Two qubits with ZZ coupling, and one mode with tilted coupling

With Pauli matrices X, Y, Z and an untruncated oscillator a, in units of a's quantum,
H = Z₁ + 2Z₂ + 0.5Z₁Z₂ + a†a + (0.6X₁ + 0.3Z₁)(a + a†).
Bound the ground energy E from below, by sums of squares and by constraints on the ground state's moments.

Bounds are rounded outwards (lower ones down, upper ones up). Gaps and percentages come from the printed numbers, unless stated otherwise.

H is real and commutes with Z₂. A Ritz state with up to 8 quanta gives E ≤ −2.8103009, which is S ≈ 0.310 below the uncoupled level at −2.500. Dropping the square A†A with A = 0.6X₁ + 0.3Z₁ + a leaves −0.45 + Z₁ + 2Z₂ + 0.5Z₁Z₂, so E ≥ −2.9500, a gap of 0.45 S.

Any other squares A†A may be dropped too, if what remains acts on the qubits alone. Letting A combine a, a† and qubit operators of the same symmetry gives −2.8299, closing 86% of that gap. Further terms in A, the best pair first, with the runners-up in brackets:
X₁a and X₁a†: −2.8118, 99% closed (in their place, the pair with X₁Z₂a would reach about −2.8118 and that with Z₁a −2.8213).

Pruned and rounded, such a certificate is H = R + Σ Qᵢⱼvᵢ†vⱼ, with Q positive semidefinite and given by its lower triangle:
v = (1, X₁, iY₁, Z₁, a, a†, X₁a, X₁a†),
Q = [0.254; 0.072, 0.254; −0.145, −0.125, 0.115; 0.125, 0.145, −0.112, 0.115; −0.073, 0.227, −0.058, 0.092, 0.459; 0.073, 0.073, −0.058, 0.058, 0, 0.041; 0.227, −0.073, −0.092, 0.058, −0.04, 0, 0.459; 0.073, 0.073, −0.058, 0.058, 0, 0.04, 0, 0.041].
Expanding reproduces H's terms with oscillators, here up to adjoints:
X₁a: 0.227 + 0.073 + 0.227 + 0.073 = 0.6
Z₁a: 0.092 + 0.058 + 0.092 + 0.058 = 0.3
a†a: 0.459 + 0.041 + 0.459 + 0.041 = 1
a: −0.073 + 0.073 − 0.073 + 0.073 = 0
iY₁a: 0.058 − 0.058 + 0.058 − 0.058 = 0
X₁a†a: −2·0.04 + 2·0.04 = 0
What remains is R = −0.82 + 0.5Z₁ + 2Z₂ + 0.5Z₁Z₂, whose lowest eigenvalue gives E ≥ −2.82. This short version closes 93% of the first gap.

Allowing every A that is linear in the oscillator is the same as minimizing ⟨H⟩ over moments of degree 2 with all ⟨A†A⟩ ≥ 0, and gives −2.8117. An eigenstate also has ⟨[H, O]⟩ = 0, which that optimum violates. Of the most violated cases, these four gain most, with shares from unrounded bounds:
[H, Z₁a] = −0.3 − 0.6iY₁ − Z₁a − 1.2i(Y₁a² + Y₁a†a) has the mean 0.017. Imposed alone, it closes 8.4% of what is left.
[H, Z₁Z₂a] = −0.3Z₂ − 0.6iY₁Z₂ − Z₁Z₂a − 1.2i(Y₁Z₂a² + Y₁Z₂a†a) has the mean −0.017. Imposed alone, it closes 8.4% of what is left.
[H, iY₁Z₂a] = 0.3X₁Z₂ − 0.6Z₁Z₂ + X₁a + 2X₁Z₂a − iY₁Z₂a + 0.6(X₁Z₂a² + X₁Z₂a†a) − 1.2(Z₁Z₂a² + Z₁Z₂a†a) has the mean −0.017. Imposed alone, it closes 2.2% of what is left.
[H, iY₁a] = 0.3X₁ − 0.6Z₁ + 2X₁a − iY₁a + X₁Z₂a + 0.6(X₁a² + X₁a†a) − 1.2(Z₁a² + Z₁a†a) has the mean 0.017. Imposed alone, it closes 2.2% of what is left.
A ground state has ⟨O†[H, O]⟩ ≥ 0 as well, since O cannot lower its energy. One case limits the fourth moment:
O = a²: ⟨1.2X₁a†²a + 0.6Z₁a†²a + 2a†²a²⟩ ≤ 0.

In the table O runs over the products whose commutator fits the degree, and ⟨Oᵢ†[H, Oⱼ]⟩ is a positive matrix.
constraints | moments | lower bound | gap/S | time
degree 2: squares | 27 | −2.8117 | 0.0045 | 8 ms
and [H, O] | 27 | −2.81123 | 0.0030 | 10 ms
and O†[H, O] | 27 | −2.81123 | 0.0030 | 20 ms
degree 4: squares alone | 65 | −2.8117 | 0.0045 | 20 ms
and O†[H, O] for O = a² | 65 | −2.810330 | 9.4e-5 | 20 ms
and [H, O] | 65 | −2.810322 | 6.8e-5 | 30 ms
and O†[H, O] | 65 | −2.8103048* | 1.3e-5 | 80 ms
*Proved, but the solver was too inaccurate to tell whether these constraints give more.
Squares of degree 4 alone gain nothing, as their quartic terms cannot cancel. The solver's residuals are bounded with the ground state's ‖aᵏψ‖ ≤ 0.9ᵏ, which follows from taking those powers for O. Maximizing ⟨H⟩ under the last row's constraints gives E ≤ −2.8102975 with no trial state.

With ⟨H⟩ held below the Ritz bound, the sixth row encloses these moments of the equal mixture of ground states:
moment | first row's optimum (uncertified) | proved
⟨Z₁⟩ | −0.817 | [−0.8203, −0.8201]
⟨Z₂⟩ | −1.000 | [−1.0000, −0.9999]
⟨Z₁Z₂⟩ | 0.817 | [0.8201, 0.8203]
⟨X₁a⟩ | −0.409 | [−0.4030, −0.4029]
⟨Z₁a⟩ | −0.363 | [−0.3642, −0.3640]
⟨a²⟩ | 0.354 | [0.3509, 0.3511]
⟨a†a⟩ | 0.305 | [0.3017, 0.3019]